A relativistic kinetic energy with a linear potential in three dimensions

(a) A particle in three dimensions has H = √(p² + M²) + V with M = 2 and V = r/4 (ħ = c = 1). Enclose its lowest energy E₀ with angular momentum ℓ = 1.
(b) As in (a), with ℓ = 3.

Bounds are rounded outwards (lower ones down, upper ones up), and Kato's constant is rounded down. Gaps and percentages come from the rounded numbers as printed.

(a) Writing ψ = rYf(r), with Y a spherical harmonic, makes f a radial function in 5 dimensions, on which |p| acts as it does there. As e^(−t|p|) preserves positivity, Barta's |p| ≥ (|p|φ)/φ holds for φ > 0. On the Poisson kernel b(b² + r²)^(−3), and on its integral over b, |p| acts as −∂/∂b. By Cauchy–Schwarz, √(p² + M²) ≥ k|p| + M√(1 − k²) for 0 ≤ k ≤ 1.

Kato's inequality has the constant π/2 > 25/16 here, so |p| ≥ (25/16)/r. With k = 5/13 and U = V + (5/13)((25/16)/r),
  r(U − 31/40) = r²/4 − 31r/40 + 125/208 = (1/4)(r − 31/20)² + 7/20800 ≥ 0
so E₀ ≥ 31/40 + 24/13 = 1363/520 > 2.621.

φ = (9/4 + r²)^(−2) gives |p| ≥ 6/(9/4 + r²). With k = 5/13 and U = V + (5/13)(6/(9/4 + r²)),
  (4r² + 9)(U − 13/15) = r³ − 52r²/15 + 9r/4 + 93/65 = r(r − 19/10)² + (1/3)(r − 51/25)² + 354/8125 ≥ 0
so E₀ ≥ 13/15 + 24/13 = 529/195 > 2.712.

φ = (169/36 + r²)^(−3) gives |p| ≥ (65/6 − 6r²/13)/(169/36 + r²). With k = 5/13 and U = V + (5/13)((65/6 − 6r²/13)/(169/36 + r²)),
  (36r² + 169)(U − 150/169) = 9r³ − 6480r²/169 + 169r/4 = 9r(r − 13/6)² + 111r²/169 ≥ 0
so E₀ ≥ 150/169 + 24/13 = 462/169 > 2.733.

Upper bound. The state f = e^(−a²r²/2) has ⟨H⟩ ≤ √(5a²/2 + 4) + 2/(3√π·a), by concavity of the root. That is least near a = 0.701, and a = 2/3 gives E₀ ≤ √46/3 + 1/√π < 2.825.

So 2.733 ≤ E₀ ≤ 2.825, a gap of 11% of the height above M + min V (0.815). Numerically (uncertified) E₀ ≈ 2.8145. On the same scale the lower bounds 2.621, 2.712 and 2.733 miss it by 24%, 13% and 10%, and the upper by 1.3%.

(b) Writing ψ = r³Yf(r), with Y a spherical harmonic, makes f a radial function in 9 dimensions, on which |p| acts as it does there. On the Poisson kernel b(b² + r²)^(−5), and on its integral over b, |p| acts as −∂/∂b.

Kato's inequality has the constant 9π/8 > 7/2 here, so |p| ≥ (7/2)/r. With k = 3/5 and U = V + (3/5)((7/2)/r),
  r(U − 42/29) = r²/4 − 42r/29 + 21/10 = (1/4)(r − 84/29)² + 21/8410 ≥ 0
so E₀ ≥ 42/29 + 8/5 = 442/145 > 3.048.

φ = (9 + r²)^(−4) gives |p| ≥ 24/(9 + r²). With k = 3/5 and U = V + (3/5)(24/(9 + r²)),
  (r² + 9)(U − 387/250) = r³/4 − 387r²/250 + 9r/4 + 117/250 = (1/4)r(r − 16/5)² + (13/250)(r − 3)² + r/500 ≥ 0
so E₀ ≥ 387/250 + 8/5 = 787/250 = 3.148.

φ = (289/25 + r²)^(−5) gives |p| ≥ (153/5 − 5r²/17)/(289/25 + r²). With k = 3/5 and U = V + (3/5)((153/5 − 5r²/17)/(289/25 + r²)),
  (25r² + 289)(U − 31/20) = 25r³/4 − 2935r²/68 + 289r/4 + 221/20 = (25/4)r(r − 18/5)² + (125/68)(r − 119/50)² + 51/80 ≥ 0
so E₀ ≥ 31/20 + 8/5 = 63/20 = 3.15.

Upper bound. The state f = e^(−a²r²/2) has ⟨H⟩ ≤ √(9a²/2 + 4) + 32/(35√π·a), by concavity of the root. That is least near a = 0.653, and a = 2/3 gives E₀ ≤ √6 + 48/(35√π) < 3.224.

So 3.150 ≤ E₀ ≤ 3.224, a gap of 6.1% of the height above M + min V (1.21). Numerically (uncertified) E₀ ≈ 3.2132. On the same scale the lower bounds 3.048, 3.148 and 3.150 miss it by 14%, 5.4% and 5.2%, and the upper by 0.89%.